A rational local energy for a cosh-type well on the line

(a) A particle on the line has H = −d²/dx² + V with V = (1/4) cosh²x − 16 sech²x (ħ²/2m = 1). E₀ is its lowest energy. Bound E₀ by Barta's inequality, with a polynomial factor in the positive function, and by a trial state.
(b) As in (a), with V = (1/2) cosh²x − 16 sech²x.
(c) As in (a), with V = 4 cosh²x − 16 sech²x.

Bounds are rounded outwards (lower ones down, upper ones up). Gaps and percentages come from the rounded numbers as printed.

(a) The ground state has no node, so work among even states. Put y = sech²x ∈ (0, 1], so that y′ = −2y tanh x, tanh²x = 1 − y and V = 1/(4y) − 16y.

If ψ > 0 and U = Hψ/ψ, the energy of any gψ is ∫ψ²(g′² + Ug²), so E₀ ≥ inf U.

Take ψ = φ = (sech x)^(107/30). Then
  ψ′/φ = −(107/30) tanh x
  ψ″/φ = 11449/900 − 14659y/900
  U = 1/(4y) − 11449/900 + 259y/900
  y(U + 2437/200) = 1/4 − 193y/360 + 259y²/900 = (259/900)(y − 965/1036)² + 47/149184 ≥ 0
so E₀ ≥ −2437/200 = −12.185.

Take ψ = (1 − y/40)φ with φ = (sech x)^(29/8). Then
  ψ′/φ = (9y/64 − 29/8) tanh x
  ψ″/φ = 841/64 − 8989y/512 + 477y²/512
  U = (1/(4y) − 4207/320 + 797y/512 − 1361y²/2560)/(1 − y/40)
  y(40 − y)(U + 3799/312) = 10 − 12113y/312 + 125023y²/2496 − 1361y³/64 = (1 − y)[(1361/64)(y − 2/3)² + (79/144 − 293y/624)] ≥ 0
so E₀ ≥ −3799/312 > −12.17629.

Upper bound. The mean energy of any trial state is at least E₀. The state ψ = (sech x)^a has ⟨yⁿ⁺¹⟩/⟨yⁿ⟩ = 2(a + n)/(2a + 2n + 1), and kinetic energy a²/(2a + 1). So ⟨H⟩ = a²/(2a + 1) + (2a − 1)/(8(a − 1)) − 32a/(2a + 1), which has a minimum near a = 3.61, and a = 18/5 gives E₀ ≤ 324/205 + 31/104 − 576/41 < −12.17021.

So −12.17629 ≤ E₀ ≤ −12.17021, a gap of 0.17% of the zero-point energy (3.58). Numerically (uncertified) E₀ ≈ −12.170360. On the same scale the lower bounds −12.18500 and −12.17629 miss it by 0.41% and 0.17%, and the upper by 0.0042%.

(b) Put y = sech²x ∈ (0, 1], so that y′ = −2y tanh x, tanh²x = 1 − y and V = 1/(2y) − 16y.

Take ψ = φ = (sech x)^(18/5). Then
  ψ′/φ = −(18/5) tanh x
  ψ″/φ = 324/25 − 414y/25
  U = 1/(2y) − 324/25 + 14y/25
  y(U + 2381/200) = 1/2 − 211y/200 + 14y²/25 = (14/25)(y − 211/224)² + 279/89600 ≥ 0
so E₀ ≥ −2381/200 = −11.905.

Take ψ = (1 − y/25)φ with φ = (sech x)^(37/10). Then
  ψ′/φ = (57y/250 − 37/10) tanh x
  ψ″/φ = 1369/100 − 11681y/625 + 3819y²/2500
  U = (1/(2y) − 1371/100 + 1681y/625 − 2219y²/2500)/(1 − y/25)
  y(25 − y)(U + 713/60) = 25/2 − 137y/3 + 16607y²/300 − 2219y³/100 = (1 − y)[(2219/100)(y − 4975/6657)² + 8525/79884] ≥ 0
so E₀ ≥ −713/60 > −11.8834.

Upper bound. The state ψ = (sech x)^a has ⟨yⁿ⁺¹⟩/⟨yⁿ⟩ = 2(a + n)/(2a + 2n + 1), and kinetic energy a²/(2a + 1). So ⟨H⟩ = a²/(2a + 1) + (2a − 1)/(4(a − 1)) − 32a/(2a + 1), which has a minimum near a = 3.68, and a = 11/3 gives E₀ ≤ 121/75 + 19/32 − 352/25 = −5699/480 < −11.8729.

So −11.8834 ≤ E₀ ≤ −11.8729, a gap of 0.29% of the zero-point energy (3.63). Numerically (uncertified) E₀ ≈ −11.87338. On the same scale the lower bounds −11.9050 and −11.8834 miss it by 0.87% and 0.28%, and the upper by 0.013%.

(c) Put y = sech²x ∈ (0, 1], so that y′ = −2y tanh x, tanh²x = 1 − y and V = 4/y − 16y.

Take ψ = φ = (sech x)^(25/6). Then
  ψ′/φ = −(25/6) tanh x
  ψ″/φ = 625/36 − 775y/36
  U = 4/y − 625/36 + 199y/36
  y(U + 2867/360) = 4 − 3383y/360 + 199y²/36 = (199/36)(y − 17/20)² + 89/14400 ≥ 0
so E₀ ≥ −2867/360 > −7.9639.

Take ψ = (1 − y/5)φ with φ = (sech x)^(93/20). Then
  ψ′/φ = (133y/100 − 93/20) tanh x
  ψ″/φ = 8649/400 − 35117y/1000 + 20349y²/2000
  U = (4/y − 8969/400 + 19117y/1000 − 13949y²/2000)/(1 − y/5)
  y(5 − y)(U + 393/50) = 20 − 1165y/16 + 3509y²/40 − 13949y³/400 = (y − 3/4)²(28333/800 − 13949y/400) + (1003/12800 − 463y/6400) ≥ 0
so E₀ ≥ −393/50 = −7.86.

Upper bound. The state ψ = (sech x)^a has ⟨yⁿ⁺¹⟩/⟨yⁿ⟩ = 2(a + n)/(2a + 2n + 1), and kinetic energy a²/(2a + 1). So ⟨H⟩ = a²/(2a + 1) + 2(2a − 1)/(a − 1) − 32a/(2a + 1), which has a minimum near a = 4.45, and a = 9/2 gives E₀ ≤ 81/40 + 32/7 − 72/5 = −437/56 < −7.8035.

A more flexible state does better. Take ψ = (1 − 3y/10)φ with φ = sech⁵x, so that ψ′/φ = (21y/10 − 5) tanh x. Averaging over the normalized φ², ⟨yⁿ⁺¹⟩/⟨yⁿ⟩ = 2(n + 5)/(2n + 11), so ⟨1/y⟩ = 9/8, ⟨y⟩ = 10/11, ⟨y²⟩ = 120/143 and ⟨y³⟩ = 112/143. Then
  norm = ⟨1 − 3y/5 + 9y²/100⟩ = 1 − 6/11 + 54/715 = 379/715
  kinetic = ⟨25 − 46y + 2541y²/100 − 441y³/100⟩ = 25 − 460/11 + 1386/65 − 12348/3575 = 289/275
  potential = ⟨4/y − 12/5 − 391y/25 + 48y²/5 − 36y³/25⟩ = 9/2 − 12/5 − 782/55 + 1152/143 − 4032/3575 = −37109/7150
and E₀ ≤ (289/275 − 37109/7150)/(379/715) = −5919/758 < −7.8087.

So −7.8600 ≤ E₀ ≤ −7.8087, a gap of 1.2% of the zero-point energy (4.19). Numerically (uncertified) E₀ ≈ −7.80991. On the same scale the lower bounds −7.9639 and −7.8600 miss it by 3.7% and 1.2%, and the upper bounds −7.8035 and −7.8087 by 0.15% and 0.029%.